BeHe₃⁹⁺ as a puckered square: a two-sided bound from Temple's inequality, with the next level bounded by Sturmians

An electron moves around these fixed nuclei, with positions (x, y, z) in bohr:
  1: charge 4 at (0.118, 0, 0.039)
  2: charge 2 at (−0.207, 0.325, −0.173)
  3: charge 2 at (−0.207, −0.325, −0.173)
  4: charge 2 at (−0.532, 0, 0.039)
E is the ground-state energy. In atomic units, without the constant repulsion between the nuclei, H = −∇²/2 + V, where V is the sum over the nuclei of −(charge)/(distance from the nucleus). Write Δ for ∇².
A variational calculation with many Gaussians gives E ≈ −19.823 (computed). It guides the search, but the proof does not rely on it. The task is to bound E from both sides, without a basis set. Proved bounds are rounded outwards at each step, and the window comes from the printed bounds.

Let E₁ be the next level among states that are even in y, as the lowest one is. On these states (H − E)(H − E₁) ≥ 0, as no level lies between. For a trial state with mean ⟨H⟩ < E₁ and variance σ² = ⟨H²⟩ − ⟨H⟩², that gives
  ⟨H⟩ − σ²/(E₁ − ⟨H⟩) ≤ E ≤ ⟨H⟩ (Temple's inequality).
E₁ may be replaced by a proved lower bound that is still above ⟨H⟩, but not by a variational estimate, which is too high. So first bound E₁ from below.

Let T = (k² − ∇²)/2. By the Birman–Schwinger principle, H has as many levels below −k²/2 as −kT⁻¹V has eigenvalues above k. For one nucleus of charge Z, that operator's eigenvalues are Z/n, and its eigenfunctions are the Sturmians of shell n, which are hydrogen-like orbitals that all have the exponent k. Keep the shells n ≤ N on each nucleus, and raise its other eigenvalues to Z/(N + 1). In the inner product ⟨f|T|g⟩, that gives
  −kT⁻¹V ≤ C + F,
where the number C is the sum of Z/(N + 1) over the nuclei, and F is the sum of Z(1/n − 1/(N + 1)) times the projection on each shell that is kept. F has finite rank, so its eigenvalues are those of a small matrix of the Sturmians' overlaps. These are polynomials times exponentials, such as (1 + kR) exp(−kR) for two 1s Sturmians a distance R apart. If C plus F's second largest eigenvalue on these states is at most k, then E₁ ≥ −k²/2. Each step tries one more shell on each group of nuclei, up to N = 3, and keeps the best if it gains enough. Here are the smallest such k, rounded up, as shells are added, where N is listed for the groups of nuclei {1}, {2, 3} and {4}:
  N | size of the matrix | C | k | F's two largest eigenvalues | −k²/2, rounded down
  1, 1, 1 | 3 | 5.000 | 6.16 | 2.166, 1.160 | −19.0
  2, 1, 1 | 6 | 4.333 | 5.85 | 2.849, 1.514 | −17.2
  1, 2, 1 | 7 | 4.333 | 5.73 | 2.582, 1.389 | −16.5 (kept)
  1, 1, 2 | 6 | 4.667 | 6.06 | 2.279, 1.384 | −18.4
  2, 2, 1 | 10 | 3.667 | 5.46 | 3.291, 1.789 | −15.0 (kept)
  1, 3, 1 | 16 | 4.000 | 5.62 | 2.892, 1.614 | −15.8
  1, 2, 2 | 10 | 4.000 | 5.56 | 2.806, 1.557 | −15.5
  3, 2, 1 | 16 | 3.333 | 5.43 | 3.629, 2.094 | −14.8
  2, 3, 1 | 19 | 3.333 | 5.35 | 3.612, 2.007 | −14.4
  2, 2, 2 | 13 | 3.333 | 5.28 | 3.528, 1.939 | −14.0 (kept)
  3, 2, 2 | 19 | 3.000 | 5.25 | 3.869, 2.243 | −13.8
  2, 3, 2 | 22 | 3.000 | 5.17 | 3.873, 2.164 | −13.4 (kept)
  2, 2, 3 | 19 | 3.167 | 5.21 | 3.697, 2.038 | −13.6
One more step, not shown, raises the bound by less than 5% of its distance from the computed E, so it is not kept. At k = 5.17, the condition was verified in interval arithmetic, which proves E₁ ≥ −13.4.

Terms that are alike share a coefficient, and are written as sums:
  Σ is over all the nuclei
  Σ_B is over nuclei 2 and 3
  Σ_C is over nucleus 4
  Σ_K is over the pairs (1, 2) and (1, 3), 0.51 apart
  Σ_L is over the pairs (2, 4) and (3, 4), 0.51 apart
  Σ_M is over the pair (1, 4), 0.65 apart
  Σ_N is over the pair (2, 3), 0.65 apart
  Σ_T is over the triple (1, 2, 3)
  Σ_U is over the triples (1, 2, 4) and (1, 3, 4)
Inside a sum, a, b and d are the electron's distances from the first, second and third nucleus. So |∇a| = 1 and Δa = 2/a, and c = ∇a·∇b is the cosine of the angle between the directions to the two nuclei. Also r² = x² + y² + z².

Now take ψ = P, with P a combination of Slater-like functions, so that Hψ = VP − ΔP/2. The variance is the mean square of Hψ/ψ − ⟨H⟩, the deviation of the local energy. The tables of regions show where that is large, but do not steer the search. Each round scans a fixed list of functions, with exponents and constants sized from the variational calculation, skipping any that are nearly combinations of those in use. Of the candidates that do not raise ⟨H⟩ too far, it keeps the one that gives the least σ². The others shown are sampled afterwards, favouring a low σ² or ⟨H⟩ but leaving out near-ties with the one kept. These rounds are only computed, and the last state is then treated rigorously.

Using the computed E, draw an exponent at random near 0.9√(−2E), and round it. Start with equal orbitals on all the nuclei, P = Σ(exp(−5.8a)).
Then ⟨H⟩ ≈ −17.4 and σ² ≈ 190. Temple's correction is about 190/4.0 ≈ 48.

Round 1. The variance comes from these regions:
  region | probability | share of σ² | mean deviation there
  within 0.2 of nucleus 1 | 9% | 4% | −3
  within 0.2 of nucleus 2 or 3 | 18% | 56% | 11
  within 0.2 of nucleus 4 | 9% | 29% | 12
  in between | 59% | 11% | −5
  over 0.5 from every nucleus | 5% | under 0.5% | −3.3
Some of the candidates have these Laplacians:
  f = exp(−5.8√(0.1 + r²)), Δf = (33.64r²/(0.1 + r²) + 5.8r²/((0.1 + r²)√(0.1 + r²)) − 17.4/√(0.1 + r²)) exp(−5.8√(0.1 + r²)).
  f = Σ_K(b exp(−5.8a)), Δf = Σ_K((2/b − 11.6b/a + 33.64b − 11.6c) exp(−5.8a)).
  f = Σ_M(b exp(−5.8a)), Δf = Σ_M((2/b − 11.6b/a + 33.64b − 11.6c) exp(−5.8a)).
  f = Σ_M(exp(−4.64a − 1.16b)), Δf = Σ_M((−9.28/a − 2.32/b + 1.3456(17 + 8c)) exp(−4.64a − 1.16b)).
  f = y² exp(−10√(0.1 + r²)), Δf = (2 + 100r²y²/(0.1 + r²) + 10r²y²/((0.1 + r²)√(0.1 + r²)) − 70y²/√(0.1 + r²)) exp(−10√(0.1 + r²)).
With the coefficients that minimize σ² for each of the 90 candidates, the results include:
  function | its coefficient | ⟨H⟩ | σ²
  exp(−5.8√(0.1 + r²)) | 12 | −19.58 | 32.5
  Σ_K(b exp(−5.8a)) | 5.8 | −17.99 | 88.3
  Σ_M(b exp(−5.8a)) | 9.0 | −17.81 | 98.5
  Σ_M(exp(−4.64a − 1.16b)) | 23 | −19.39 | 15.9
  y² exp(−10√(0.1 + r²)) | 320 | −17.00 | 150
Keep Σ_M(exp(−4.64a − 1.16b)). Rounded, P = Σ(exp(−5.8a)) + 20 Σ_M(exp(−4.64a − 1.16b)).
Then ⟨H⟩ ≈ −19.4 and σ² ≈ 16. Temple's correction is about 16/6.0 ≈ 2.7.

Round 2. The variance comes from these regions:
  region | probability | share of σ² | mean deviation there
  within 0.2 of nucleus 1 | 27% | 67% | 4
  within 0.2 of nucleus 2 or 3 | 5% | 9% | −4
  within 0.2 of nucleus 4 | 2% | 6% | 2
  in between | 61% | 18% | −1.3
  over 0.5 from every nucleus | 5% | under 0.5% | −0.9
Some of the candidates have these Laplacians:
  f = Σ_C(a exp(−20a)), Δf = Σ_C((2/a − 80 + 400a) exp(−20a)).
  f = Σ_M((a − b)² exp(−2.9a − 2.9b)), Δf = Σ_M((4(a − b)/a − 5.8(a − b)²/a − 4(a − b)/b − 5.8(a − b)²/b + 4(1 − c) + 16.82(1 + c)(a − b)²) exp(−2.9a − 2.9b)).
  f = Σ_N((a² − b²) exp(−20a) + (b² − a²) exp(−20b)), Δf = Σ_N((−120a + 40b²/a + 400a² − 400b² + 80bc) exp(−20a) + (40a²/b − 120b − 400a² + 80ac + 400b²) exp(−20b)).
With the coefficients that minimize σ² for each of the 89 candidates, the results include:
  function | its coefficient | ⟨H⟩ | σ²
  Σ_C(a exp(−20a)) | no gain (meaning under about 1%)
  Σ_T(exp(−2a − 2b − 2d)) | 22 | −19.74 | 2.66
  Σ_M((a − b)² exp(−2.9a − 2.9b)) | −13 | −19.53 | 11.5
  Σ_N((a² − b²) exp(−20a) + (b² − a²) exp(−20b)) | 0.26 | −19.44 | 15.6
Keep Σ_T(exp(−2a − 2b − 2d)). Rounded, P = Σ(exp(−5.8a)) + 20 Σ_M(exp(−4.64a − 1.16b)) + 22 Σ_T(exp(−2a − 2b − 2d)).
Then ⟨H⟩ ≈ −19.74 and σ² ≈ 2.7. Temple's correction is about 2.7/6.3 ≈ 0.43.

Round 3. The variance comes from these regions:
  region | probability | share of σ² | mean deviation there
  within 0.2 of nucleus 1 | 21% | 35% | 0.8
  within 0.2 of nucleus 2 or 3 | 8% | 9% | 0.1
  within 0.2 of nucleus 4 | 2% | 6% | −2.3
  in between | 64% | 49% | −0.2
  over 0.5 from every nucleus | 5% | 1% | −0.7
Some of the candidates have these Laplacians:
  f = Σ_M((b² − a²) exp(−20b)), Δf = Σ_M((40a²/b − 120b − 400a² + 80ac + 400b²) exp(−20b)).
  f = Σ_K((a + b) exp(−2.9a − 2.9b)), Δf = Σ_K((2/a − 5.8(a + b)/a + 2/b − 5.8(a + b)/b − 11.6(1 + c) + 16.82(1 + c)(a + b)) exp(−2.9a − 2.9b)).
  f = r² exp(−5.8√(0.3 + r²)), Δf = (6 + 33.64r⁴/(0.3 + r²) + 5.8r⁴/((0.3 + r²)√(0.3 + r²)) − 40.6r²/√(0.3 + r²)) exp(−5.8√(0.3 + r²)).
  f = Σ_M((a + b) exp(−2.9a − 2.9b)), Δf = Σ_M((2/a − 5.8(a + b)/a + 2/b − 5.8(a + b)/b − 11.6(1 + c) + 16.82(1 + c)(a + b)) exp(−2.9a − 2.9b)).
  f = Σ_C(exp(−5.8a)), Δf = Σ_C((33.64 − 11.6/a) exp(−5.8a)).
With the coefficients that minimize σ² for each of the 88 candidates, the results include:
  function | its coefficient | ⟨H⟩ | σ²
  Σ_M((b² − a²) exp(−20b)) | 0.21 | −19.742 | 2.61
  Σ_K((a + b) exp(−2.9a − 2.9b)) | 4.8 | −19.790 | 1.13
  Σ_U((a + b + d) exp(−2a − 2b − 2d)) | 4.6 | −19.786 | 1.02
  r² exp(−5.8√(0.3 + r²)) | 42 | −19.767 | 2.07
  Σ_M((a + b) exp(−2.9a − 2.9b)) | 9.6 | −19.780 | 1.26
  Σ_C(exp(−5.8a)) | 0.22 | −19.741 | 2.63
Keep Σ_U((a + b + d) exp(−2a − 2b − 2d)). Rounded, P = Σ(exp(−5.8a)) + 16 Σ_M(exp(−4.64a − 1.16b)) + 12 Σ_T(exp(−2a − 2b − 2d)) + 5 Σ_U((a + b + d) exp(−2a − 2b − 2d)).
Then ⟨H⟩ ≈ −19.78 and σ² ≈ 1.0. Temple's correction is about 1.0/6.4 ≈ 0.16.

Round 4. The variance comes from these regions:
  region | probability | share of σ² | mean deviation there
  within 0.2 of nucleus 1 | 17% | 38% | −0.4
  within 0.2 of nucleus 2 or 3 | 8% | 7% | −0.7
  within 0.2 of nucleus 4 | 3% | 6% | 0.1
  in between | 65% | 42% | 0.1
  over 0.5 from every nucleus | 7% | 7% | 0.9
Some of the candidates have these Laplacians:
  f = Σ_K(exp(−4.64a − 1.16b)), Δf = Σ_K((−9.28/a − 2.32/b + 1.3456(17 + 8c)) exp(−4.64a − 1.16b)).
  f = Σ_B(exp(−10a)), Δf = Σ_B((100 − 20/a) exp(−10a)).
  f = Σ_M(b² exp(−5.8a)), Δf = Σ_M((6 − 11.6b²/a + 33.64b² − 23.2bc) exp(−5.8a)).
  f = Σ_M((a + b)² exp(−2.9a − 2.9b)), Δf = Σ_M((4(a + b)/a − 5.8(a + b)²/a + 4(a + b)/b − 5.8(a + b)²/b + 4(1 + c) − 23.2(1 + c)(a + b) + 16.82(1 + c)(a + b)²) exp(−2.9a − 2.9b)).
With the coefficients that minimize σ² for each of the 87 candidates, the results include:
  function | its coefficient | ⟨H⟩ | σ²
  Σ_K(exp(−4.64a − 1.16b)) | 5.0 | −19.803 | 0.619
  Σ_M(b exp(−5.8a)) | 3.4 | −19.807 | 0.473
  r² exp(−5.8√(0.3 + r²)) | −7.1 | −19.785 | 1.01
  Σ_B(exp(−10a)) | −0.073 | −19.787 | 1.01
  Σ_M(b² exp(−5.8a)) | 3.3 | −19.807 | 0.495
  Σ_M((a + b)² exp(−2.9a − 2.9b)) | no gain
Keep Σ_M(b exp(−5.8a)). Rounded, P = Σ(exp(−5.8a)) + 14 Σ_M(exp(−4.64a − 1.16b)) + 18 Σ_T(exp(−2a − 2b − 2d)) + 5 Σ_U((a + b + d) exp(−2a − 2b − 2d)) + 3.4 Σ_M(b exp(−5.8a)).
Then ⟨H⟩ ≈ −19.807 and σ² ≈ 0.48. Temple's correction is about 0.48/6.4 ≈ 0.075.

Round 5. The variance comes from these regions:
  region | probability | share of σ² | mean deviation there
  within 0.2 of nucleus 1 | 18% | 19% | −0.3
  within 0.2 of nucleus 2 or 3 | 8% | 10% | −0.3
  within 0.2 of nucleus 4 | 2% | 11% | −0.9
  in between | 65% | 46% | 0.1
  over 0.5 from every nucleus | 7% | 14% | 0.9
Some of the candidates have these Laplacians:
  f = Σ_L((a + b)² exp(−2.9a − 2.9b)), Δf = Σ_L((4(a + b)/a − 5.8(a + b)²/a + 4(a + b)/b − 5.8(a + b)²/b + 4(1 + c) − 23.2(1 + c)(a + b) + 16.82(1 + c)(a + b)²) exp(−2.9a − 2.9b)).
  f = Σ_M(exp(−5.8b)/(0.3 + a)), Δf = Σ_M((−11.6/(b(0.3 + a)) + 33.64/(0.3 + a) − 2/(a(0.3 + a)²) + 11.6c/(0.3 + a)² + 2/(0.3 + a)³) exp(−5.8b)).
  f = Σ_C(a² exp(−20a)), Δf = Σ_C((6 − 120a + 400a²) exp(−20a)).
  f = Σ_L(b exp(−5.8a)), Δf = Σ_L((2/b − 11.6b/a + 33.64b − 11.6c) exp(−5.8a)).
  f = Σ_K(ab exp(−5a − 5b)), Δf = Σ_K((2a/b + 2b/a − 10a(2 + c) − 10b(2 + c) + 2c + 50ab(1 + c)) exp(−5a − 5b)).
  f = Σ_M(exp(−5.8a − 2.9b)), Δf = Σ_M((−11.6/a − 5.8/b + 8.41(5 + 4c)) exp(−5.8a − 2.9b)).
With the coefficients that minimize σ² for each of the 86 candidates, the results include:
  function | its coefficient | ⟨H⟩ | σ²
  Σ_L((a + b)² exp(−2.9a − 2.9b)) | −2.0 | −19.814 | 0.321
  r² exp(−5.8√(0.3 + r²)) | −30 | −19.811 | 0.349
  Σ_M(exp(−5.8b)/(0.3 + a)) | no gain
  Σ_C(a² exp(−20a)) | 19 | −19.807 | 0.460
  Σ_L(b exp(−5.8a)) | no gain
  Σ_K(ab exp(−5a − 5b)) | 26 | −19.814 | 0.365
  Σ_M(exp(−5.8a − 2.9b)) | −6.8 | −19.809 | 0.417
Keep Σ_L((a + b)² exp(−2.9a − 2.9b)). Rounded, P = Σ(exp(−5.8a)) + 15 Σ_M(exp(−4.64a − 1.16b)) + 18 Σ_T(exp(−2a − 2b − 2d)) + 8 Σ_U((a + b + d) exp(−2a − 2b − 2d)) + 4 Σ_M(b exp(−5.8a)) − 2 Σ_L((a + b)² exp(−2.9a − 2.9b)).
Then ⟨H⟩ ≈ −19.812 and σ² ≈ 0.33. Temple's correction is about 0.33/6.4 ≈ 0.052.

Round 6. The variance comes from these regions:
  region | probability | share of σ² | mean deviation there
  within 0.2 of nucleus 1 | 18% | 22% | −0.5
  within 0.2 of nucleus 2 or 3 | 8% | 10% | −0.3
  within 0.2 of nucleus 4 | 3% | 7% | −0.1
  in between | 65% | 49% | 0.12
  over 0.5 from every nucleus | 6% | 12% | 0.5
Some of the candidates have these Laplacians:
  f = z² exp(−5.8√(0.1 + r²))/(0.1 + r²), Δf = (2/(0.1 + r²) − 40.6z²/((0.1 + r²)√(0.1 + r²)) − 14z²/(0.1 + r²)² + 33.64r²z²/(0.1 + r²)² + 29r²z²/((0.1 + r²)²√(0.1 + r²)) + 8r²z²/(0.1 + r²)³) exp(−5.8√(0.1 + r²)).
  f = Σ_K(exp(−5.8b)/(1 + a)), Δf = Σ_K((−11.6/(b(1 + a)) + 33.64/(1 + a) − 2/(a(1 + a)²) + 11.6c/(1 + a)² + 2/(1 + a)³) exp(−5.8b)).
  f = Σ_N((a − b) exp(−5.8a) + (b − a) exp(−5.8b)), Δf = Σ_N((2/a − 11.6(a − b)/a − 2/b + 11.6(c − 1) + 33.64(a − b)) exp(−5.8a) + (−2/a + 2/b − 11.6(b − a)/b + 11.6(c − 1) + 33.64(b − a)) exp(−5.8b)).
  f = x exp(−5.8√(0.1 + r²))/(0.1 + r²), Δf = (−29x/((0.1 + r²)√(0.1 + r²)) − 10x/(0.1 + r²)² + 33.64r²x/(0.1 + r²)² + 29r²x/((0.1 + r²)²√(0.1 + r²)) + 8r²x/(0.1 + r²)³) exp(−5.8√(0.1 + r²)).
With the coefficients that minimize σ² for each of the 85 candidates, the results include:
  function | its coefficient | ⟨H⟩ | σ²
  z² exp(−5.8√(0.1 + r²))/(0.1 + r²) | −3.3 | −19.816 | 0.252
  Σ_K(exp(−5.8b)/(1 + a)) | 0.39 | −19.814 | 0.303
  Σ_N((a − b) exp(−5.8a) + (b − a) exp(−5.8b)) | −0.26 | −19.814 | 0.305
  x exp(−5.8√(0.1 + r²))/(0.1 + r²) | 1.2 | −19.816 | 0.231
Keep x exp(−5.8√(0.1 + r²))/(0.1 + r²). Rounded, P = Σ(exp(−5.8a)) + 16 Σ_M(exp(−4.64a − 1.16b)) + 19 Σ_T(exp(−2a − 2b − 2d)) + 7.6 Σ_U((a + b + d) exp(−2a − 2b − 2d)) + 3.7 Σ_M(b exp(−5.8a)) − 2 Σ_L((a + b)² exp(−2.9a − 2.9b)) + x exp(−5.8√(0.1 + r²))/(0.1 + r²).
Then ⟨H⟩ ≈ −19.816 and σ² ≈ 0.23. Temple's correction is about 0.23/6.4 ≈ 0.036.

Round 7. The variance comes from these regions:
  region | probability | share of σ² | mean deviation there
  within 0.2 of nucleus 1 | 18% | 8% | −0.15
  within 0.2 of nucleus 2 or 3 | 8% | 15% | −0.4
  within 0.2 of nucleus 4 | 3% | 10% | −0.2
  in between | 65% | 53% | 0.06
  over 0.5 from every nucleus | 6% | 14% | 0.4
Some of the candidates have these Laplacians:
  f = z² exp(−5.8√(0.3 + r²))/(0.3 + r²), Δf = (2/(0.3 + r²) − 40.6z²/((0.3 + r²)√(0.3 + r²)) − 14z²/(0.3 + r²)² + 33.64r²z²/(0.3 + r²)² + 29r²z²/((0.3 + r²)²√(0.3 + r²)) + 8r²z²/(0.3 + r²)³) exp(−5.8√(0.3 + r²)).
  f = Σ_M(a exp(−5.8b)), Δf = Σ_M((2/a − 11.6a/b + 33.64a − 11.6c) exp(−5.8b)).
  f = Σ_K(exp(−5.8b)/(0.3 + a)), Δf = Σ_K((−11.6/(b(0.3 + a)) + 33.64/(0.3 + a) − 2/(a(0.3 + a)²) + 11.6c/(0.3 + a)² + 2/(0.3 + a)³) exp(−5.8b)).
With the coefficients that minimize σ² for each of the 84 candidates, the results include:
  function | its coefficient | ⟨H⟩ | σ²
  z² exp(−5.8√(0.3 + r²))/(0.3 + r²) | −22 | −19.8196 | 0.142
  z² exp(−5.8√(0.1 + r²))/(0.1 + r²) | −3.7 | −19.8189 | 0.152
  Σ_M(a exp(−5.8b)) | −0.25 | −19.8160 | 0.217
  Σ_K(exp(−5.8b)/(0.3 + a)) | 0.22 | −19.8159 | 0.214
  Σ_M((a + b)² exp(−2.9a − 2.9b)) | −4.3 | −19.8175 | 0.201
Keep z² exp(−5.8√(0.3 + r²))/(0.3 + r²). Rounded, P = Σ(exp(−5.8a)) + 16 Σ_M(exp(−4.64a − 1.16b)) + 19 Σ_T(exp(−2a − 2b − 2d)) + 8 Σ_U((a + b + d) exp(−2a − 2b − 2d)) + 4 Σ_M(b exp(−5.8a)) − 2 Σ_L((a + b)² exp(−2.9a − 2.9b)) + 1.2x exp(−5.8√(0.1 + r²))/(0.1 + r²) − 22z² exp(−5.8√(0.3 + r²))/(0.3 + r²).
Then ⟨H⟩ ≈ −19.819 and σ² ≈ 0.15. Temple's correction is about 0.15/6.4 ≈ 0.023.
In one more round, the best candidate cuts σ² by less than 13%, so stop here.

For the last state kept, integration with interval arithmetic on boxes, with separate bounds at the nuclei and far away, gives −19.8213 ≤ ⟨H⟩ ≤ −19.8173 and σ² ≤ 0.148. Temple's correction is at most 0.148/6.41 ≤ 0.0231, which proves −19.8444 ≤ E ≤ −19.8173, a window of 0.027.